The mean square radius and inner probability of an electron screened by a frozen 1s cloud, for l = 1

One particle moves in the 3D continuum with H = −½∇² + V, where V = −5/r + (−1/r − 6) exp(−12r). Its lowest state with angular momentum l = 1 is ψ, with energy E₀. Enclose the mean square radius ⟨r²⟩ and the inner probability P that r < 3/2, using trial functions that are r exp(−κr) times a polynomial of n terms. Bounds are rounded outwards. Widths are taken from the printed bounds; other table entries, intermediate steps and diagnostics use unrounded values.

The bound τ is rounded up, except where it multiplies another number. The table's energies E are rounded up too.

The cloud's potential is positive, so V ≥ −6/r, and the second l = 1 level is at least that Coulomb problem's, β = −2.

Take the radial trial function φ = g = r exp(−5r/2). Averages over the density g²r² are [rᵏ exp(−μr)] = (3125/24)(k + 4)!/(5 + μ)^(k + 5). Hφ = hg, with h = −25/8 + (−1/r − 6) exp(−12r). So E = [h] ≈ −25/8 − 0.009353935 − 0.01320556 ≈ −3.1476, and [h²] ≈ 625/64 + 0.05846209 + 0.08253472 + 3125/292668 + 9375/707281 + 0.005484822 ≈ 9.93604, which before rounding leaves the variance σ² ≈ 0.028909. By Temple and Eckart, φ's angle to ψ has tan θ ≤ τ = σ/(β − E) = 0.17003/1.1476 ≈ 0.1482.

A small angle alone does not bound an unbounded A. But expanding ⟨ψ|A|φ⟩ about either state shows that their means differ by at most τ(Δ + Δ_ψ), where Δ and Δ_ψ are the standard deviations of A in φ and ψ. For A = r², φ has ⟨A⟩ = 6/5 = 1.2 and ⟨A²⟩ = 336/125, so Δ = 1.117. The gap limits ψ's spread: Aψ's excited part has the energy ½⟨A′²⟩, so Δ_ψ² ≤ ⟨A′²⟩/(2(β − E)) = 1.743⟨r²⟩. The unknown X = ⟨r²⟩ then obeys X ≤ 1.366 + 0.1956√X, so X ≤ 1.615. From below, A ≥ 0 is enough (Weinhold): ⟨A⟩ ≥ ⟨ψ|A|φ⟩²/1.200 ≥ (1.200 − 0.1482×1.117)²/(1.200(1 + τ²)) ≈ 0.8726.

In φ, P = 1 − (30563/128) exp(−15/2) ≈ 0.8679 = sin²(1.199). A projector's angle changes by at most θ ≤ 0.1471, so P lies in [0.753, 0.951].

Each row takes the round κ with the least τ, in a range set by a numerical estimate of ⟨r⟩, with round coefficients up to n = 2 and Ritz vectors beyond, all evaluated in exact rationals. The times leave out the search:
n | κ | ms | E | σ | τ | ⟨r²⟩ in φ | in ψ | P in φ | in ψ
1 | 5/2 | 0.4 | −3.14755 | 0.170 | 0.149 | 1.200 | [0.87, 1.62] | 0.8679 | [0.753, 0.951]
2 | 8/3 | 1 | −3.14721 | 0.139 | 0.122 | 1.129 | [0.87, 1.45] | 0.8841 | [0.796, 0.950]
3 | 3 | 3 | −3.14842 | 0.0760 | 0.0662 | 1.176 | [1.03, 1.35] | 0.8725 | [0.825, 0.914]
4 | no smaller τ found | – | – | – | – | – | – | – | –
6 | 7/2 | 6 | −3.14848 | 0.0230 | 0.0201 | 1.177 | [1.133, 1.229] | 0.8726 | [0.858, 0.886]
8 | 11/3 | 10 | −3.14849 | 0.00357 | 0.00311 | 1.177 | [1.170, 1.186] | 0.8725 | [0.8704, 0.8747]
12 | 9/2 | 18 | −3.14849 | 0.000664 | 0.000578 | 1.1775 | [1.1761, 1.1790] | 0.87255 | [0.87216, 0.87294]

The last intervals are 0.25% and 0.089% of their middles wide. Finite differences (uncertified) give ⟨r²⟩ = 1.177 and P = 0.8725, and the rest of the spectrum from −1.4, so β keeps 66% of the gap. The worked φ's true tan θ is 0.012, against 0.15. For ⟨r²⟩, the true Δ_ψ is 1.10, against the last row's bound of 1.44.